Ground-state bootstrap of coupled anharmonic modes

On the whole of ℝ³, with ħ = 1, H = ½(p_x² + p_y² + p_z²) + V and
  V = 0.5x² + 0.5x⁴ + 2y² + 0.25y⁴ + z² + z⁴ + 0.5x³y − 0.25xy²z + xyz.
Bound the ground energy E₀ on both sides.

Bounds, including derived ones, are rounded outwards (lower ones down, upper ones up). Widths and growth factors come from the printed numbers, and keep two significant digits.

The partial derivatives of V are
  V_x = 2x³ + 1.5x²y − 0.25y²z + yz + x
  V_y = 0.5x³ − 0.5xyz + y³ + xz + 4y
  V_z = −0.25xy² + 4z³ + xy + 2z
Stationarity, ⟨[H, O]⟩ = 0, gives
  O = xp_x: ⟨p_x²⟩ = 2⟨x⁴⟩ + 1.5⟨x³y⟩ − 0.25⟨xy²z⟩ + ⟨xyz⟩ + ⟨x²⟩
  O = yp_y: ⟨p_y²⟩ = 0.5⟨x³y⟩ − 0.5⟨xy²z⟩ + ⟨y⁴⟩ + ⟨xyz⟩ + 4⟨y²⟩
  O = zp_z: ⟨p_z²⟩ = −0.25⟨xy²z⟩ + 4⟨z⁴⟩ + ⟨xyz⟩ + 2⟨z²⟩
  O = p_x: 2⟨x³⟩ + 1.5⟨x²y⟩ − 0.25⟨y²z⟩ + ⟨yz⟩ + ⟨x⟩ = 0
  O = p_y: 0.5⟨x³⟩ − 0.5⟨xyz⟩ + ⟨y³⟩ + ⟨xz⟩ + 4⟨y⟩ = 0
So E₀ = ⟨ε⟩, with ε = 1.5x⁴ + 1.5x³y − 0.75xy²z + 0.75y⁴ + 3z⁴ + 2.5xyz + x² + 4y² + 2z².

Every state has ⟨O†O⟩ ≥ 0, and the ground state also has ⟨O†[H, O]⟩ ≥ 0, as O cannot lower its energy. For O = ∂_x + W, with a polynomial W, these are ⟨P⟩ ≥ 0 and ⟨N⟩ ≥ 0, where
  P = xV_x + W² − W_x, N = ½V_xx − 2WV_x + 0.5|∇W|², and likewise in the other variables.

From below:
  O = ∂_x + 0.03 + 1.3x + 0.06y − 0.02z − 0.11xy − 0.03xz − 0.07y² + 0.23yz − 0.06z²: P₁ = 2x⁴ + 1.5x³y + 0.0121x²y² + 0.0066x²yz + 0.0009x²z² + 0.0154xy³ − 0.2964xy²z − 0.0006xyz² + 0.0036xz³ + 0.0049y⁴ − 0.0322y³z + 0.0613y²z² − 0.0276yz³ + 0.0036z⁴ − 0.286x²y − 0.078x²z − 0.1952xy² + 1.5988xyz − 0.1548xz² − 0.0084y³ + 0.0304y²z − 0.0164yz² + 0.0024z³ + 2.69x² + 0.1494xy − 0.0538xz − 0.0006y² + 0.0114yz − 0.0032z² + 0.078x + 0.1136y + 0.0288z − 1.2991
  O = ∂_y − 0.07 + 0.06x + 2y + 0.07x² + 0.05xy + 0.15xz − 0.02yz + 0.14z²: P₂ = 0.0049x⁴ + 0.507x³y + 0.021x³z + 0.0025x²y² + 0.0122x²yz + 0.0421x²z² − 0.502xy²z + 0.008xyz² + 0.042xz³ + y⁴ + 0.0004y²z² − 0.0056yz³ + 0.0196z⁴ + 0.0084x³ + 0.286x²y + 0.018x²z + 0.2xy² + 1.5976xyz + 0.0168xz² − 0.08y²z + 0.56yz² − 0.0062x² + 0.233xy − 0.021xz + 8y² + 0.0028yz − 0.0196z² − 0.0584x − 0.28y + 0.02z − 1.9951
  O = ∂_z − 0.01 − 0.02x + 1.8z + 0.02x² + 0.23xy + 0.04xz + 0.01y² − 0.15yz: P₃ = 0.0004x⁴ + 0.0092x³y + 0.0016x³z + 0.0533x²y² + 0.0124x²yz + 0.0016x²z² + 0.0046xy³ − 0.3182xy²z − 0.012xyz² + 0.0001y⁴ − 0.003y³z + 0.0225y²z² + 4z⁴ − 0.0008x³ − 0.0092x²y + 0.0704x²z − 0.0004xy² + 1.834xyz + 0.144xz² + 0.036y²z − 0.54yz² − 0.0046xy − 0.0728xz − 0.0002y² + 0.003yz + 5.24z² − 0.0396x + 0.15y − 0.036z − 1.7999
  ε − 0.5P₁ − 0.5P₂ − 0.5P₃ = 0.49735x⁴ + 0.4919x³y − 0.0113x³z − 0.03395x²y² − 0.0156x²yz − 0.0223x²z² − 0.01xy³ − 0.1917xy²z + 0.0023xyz² − 0.0228xz³ + 0.2475y⁴ + 0.0176y³z − 0.0421y²z² + 0.0166yz³ + 0.9884z⁴ − 0.0038x³ + 0.0046x²y − 0.0052x²z − 0.0022xy² − 0.0152xyz − 0.003xz² + 0.0042y³ + 0.0068y²z − 0.0018yz² − 0.0012z³ − 0.3419x² − 0.1889xy + 0.0738xz + 0.0004y² − 0.0086yz − 0.6086z² + 0.01x + 0.0082y − 0.0064z + 2.54705
This is 2.35 plus a sum of squares, whose exact Gram matrix has size 10.
Hence E₀ ≥ 2.35.

From above:
  O = ∂_x + 2.2x − 0.1y: N₄ = −8.8x⁴ − 6.2x³y + 0.3x²y² + 1.1xy²z − 0.05y³z − 4.4xyz + 0.2y²z − 1.4x² + 1.7xy + 2.925
  O = ∂_y − 0.1x + 2.3y: N₅ = 0.1x⁴ − 2.3x³y − 0.1x²yz + 0.2xy³ + 2.3xy²z − 4.6y⁴ + 0.2x²z − 4.6xyz + 0.8xy − 0.25xz − 16.9y² + 4.65
  O = ∂_z + 2.7z: N₆ = 1.35xy²z − 21.6z⁴ − 5.4xyz − 4.8z² + 4.645
  −ε − 0.26N₄ − 0.26N₅ − 0.21N₆ + 0.02V_x − 0.02V_y − 0.03V_z = 0.762x⁴ + 0.71x³y − 0.078x²y² + 0.026x²yz − 0.052xy³ − 0.4175xy²z + 0.446y⁴ + 0.013y³z + 1.536z⁴ + 0.03x³ + 0.03x²y − 0.052x²z + 0.0075xy² + 0.984xyz − 0.02y³ − 0.057y²z − 0.12z³ − 0.636x² − 0.68xy + 0.045xz + 0.394y² + 0.02yz − 0.992z² + 0.02x − 0.08y − 0.06z − 2.94495
This is −3.42 plus a sum of squares, whose exact Gram matrix has size 10.
Hence E₀ ≤ 3.42.

Give weight 1 to x, y and z and weight 2 to each momentum. Both conditions, for all O up to a total weight, and stationarity, for products of two such O, form a semidefinite program in the moments. Its least and greatest ⟨H⟩ bound E₀, and its duals are checked exactly. The width between the bounds is relative to the zero-point energy, E₀ − min V ≈ 2.66.

constraints | free moments | lower | upper | width | seconds
⟨V⟩ with position moments only | 34 | −0.0001 | none | — | 0.04
weight 2, without ⟨O†[H, O]⟩ ≥ 0 | 28 | 2.38 | none | — | 0.04
weight 2 (13 operators) | 46 | 2.38 | 3.22 | 0.32 | 0.09
weight 3 (32 operators) | 134 | 2.6562 | 2.679 | 0.0086 | 2
weight 4 (71 operators) | 263 | 2.6577262 | 2.65794 | 8.0×10⁻⁵ | 25

Trial states give E₀ ≤ 2.6652 (Hartree product) and E₀ ≤ 2.6577329 (24 oscillator states a variable). The bootstrap's upper bound passes the first at weight 4.

With constraints left out at weight 3, each bound's distance from the opposite end of the best interval, [2.6577262, 2.6577329], grows by the factor in brackets:

restriction | lower | upper
momenta appear in no product | 2.6522 (×3.6) | 3.13 (×22)
no O above weight 2 mixes three variables | 2.6561 (×1.1) | 2.679 (×1.0)
⟨O†[H, O]⟩ ≥ 0 only to weight 2, stationarity kept | 2.38 (×180) | 3.22 (×26)
no O of weight 3 acts on x | 2.53 (×83) | 2.89 (×11)
no O of weight 3 acts on y | 2.613 (×29) | 2.734 (×3.6)

The same constraints bound other means. The further columns are uncertified.

mean of | certified at weight 3 | a loose optimum at weight 2, without ⟨O†[H, O]⟩ ≥ 0 | Hartree product state
x | [−0.006, 0.007] | 0.00035 | 0 within 10⁻⁴
y | [−0.0021, −0.0003] | −0.00089 | 0 within 10⁻⁴
z | [0.0002, 0.0074] | 0.0022 | 0 within 10⁻⁴
x² | [0.303, 0.314] | 0.39 | 0.31
y² | [0.2328, 0.2343] | 0.25 | 0.23
z² | [0.2300, 0.2359] | 0.29 | 0.23
xy | [−0.0183, −0.0159] | −0.012 | 0 within 10⁻⁴
yz | [−0.0015, 0.0005] | −0.00042 | 0 within 10⁻⁴
xz | [−0.0005, 0.0054] | 0.0030 | 0 within 10⁻⁴

The covariance of x and y is in [−0.0184, −0.0158], so they are anticorrelated. The variance of y is at least 0.232, so the dipole sum rule makes its polarizability at least 4 × 0.232² ≥ 0.215. The harmonic approximation min V + ½Σω, with min V ≈ 0 and ω ≈ 1, 1.41, 2, gives 2.205, which is provably too low.